Ground state of 19 particles with the inverse-cube repulsion 1/r³ on a cone

19 identical classical particles lie on the cone z = ρ, ρ ≤ 1 (ρ is the distance from the z axis). Each of the 171 pairs adds v = 1/r³, with r the straight-line distance. Enclose the lowest energy E₀ over all configurations.

Bounds, including the cost of any other n, are rounded outwards (lower ones down, upper ones up). Gaps come from the printed bounds.

The tangent in r² at r = 1.45 gives v ≥ 0.82004 − 0.23402r² (rounded outwards). All points lie in a ball of squared radius 1, so Σ_pairs r² ≤ 361, and E₀ ≥ 55. A regular 19-gon at ρ = 1 has the distances 0.329, 0.649, 0.952, 1.228, 1.471, 1.674, 1.832, 1.939, 1.993. Unrounded, they give v = 28.03, 3.651, 1.159, 0.5395, 0.3139, 0.2130, 0.1628, 0.1372, 0.1263, so E₀ ≤ 653.

The best of 600 numerical descents (point group C6v), with its particles grouped by place on the meridian, and with distances and energies from the unrounded positions:
particles | ρ | z | azimuths φ (°) | nearest r | Σv within
1 | 0 | 0 | – | 0.79 | 0
6 | 0.559 | 0.559 | 45 105 165 225 285 345 | 0.559 | 43.141
12 | 1 | 1 | 0 30 60 90 120 150 180 210 240 270 300 330 | 0.515 | 107.497
Pairs between rows add 12.154 (1 with 2), 4.243 (1 with 3), 82.964 (2 with 3). The total, verified and rounded up, gives E₀ ≤ 250.00.

Let K(x, x′) = Σ_m K_m(s, s′) cos m(φ − φ′), s being the place on the meridian. If each K_m is a positive semidefinite form in a few functions of s, then Σ_ij K, with i = j included, is a sum of squares. Subtracting it and sharing the one-body terms among the pairs gives E₀ ≥ 171 min [v − 2K(x, x′) + W(x) + W(x′)] with W = −K(x, x)/18. With functions adapted to the trial configuration above, a semidefinite program picks K at sampled positions, and the minimum is then bounded rigorously on small cells that cover all positions. Its dual, the relaxed optimum, is a pair distribution that no configuration need have. The table gives its (uncertified) particle count and mean z in zones cut midway between the rows above. Gaps are relative to 19a|v′(a)| = 417, with a = 0.515 the median nearest distance.
functions for m = 0, 1, … | relaxed optimum | lower bound | gap | seconds
4 2 1 1 | 0.52 at 0.01, 2.34 at 0.42, 16.14 at 1 | 137 | 27% | 9.6
5 3 2 2 1 1 | 1.01 at ≈0, 4.02 at 0.5, 13.97 at 1 | 200.9 | 12% | 9.8
6 5 4 3 3 2 1 1 1 | 1 at ≈0, 5.53 at 0.55, 12.47 at 1 | 241.11 | 2.1% | 14
9 7 6 5 5 4 3 3 2 2 1 1 1 | 1 at ≈0, 6 at 0.56, 12 at 1 | 249.78 | 0.053% | 13
12 9 9 8 7 6 6 5 5 4 4 3 3 2 2 1 1 1 | 1 at ≈0, 6 at 0.56, 12 at 1 | 249.61 | 0.094% | 11
Where the bound falls, the larger basis gained less than was lost in solving and verifying.

A harmonic costs nothing on a thin ring where its own sum vanishes. On the trial's largest row, the unrounded angles give Σ_ij cos m(φ − φ′) = 0, 0, 0, 0, 0, 0.01, 0, 0, 0, 0, 0, 143.96 for m = 1 to 12. Most of the best kernel's gap of 0.22 is lost in passing from sampled positions to whole cells.

The number n of particles with z < 0.28125 is 1 in the trial and 1 in the best kernel's relaxed optimum. Once n is fixed, pairs with two, one or no particles there can have separate minima. For n = 1 a new kernel gives 18 × 1.47066 + 153 × 1.45952 ≥ 249.77. One more kernel is made for n = 0 and one for n = 2 to 19 together (32 s in all), and each n takes the best bound from any kernel, the earlier ones included:
n | E, at least
0 | 260.05
1 | 249.78
2 | 253.97
3 | 260.54
4 to 19 | 267.25
Every ground state thus has n = 1, and any other n costs at least 3.9 more. In all, 249.78 ≤ E₀ ≤ 250.00, a gap of 0.053% against the tangent's 47%.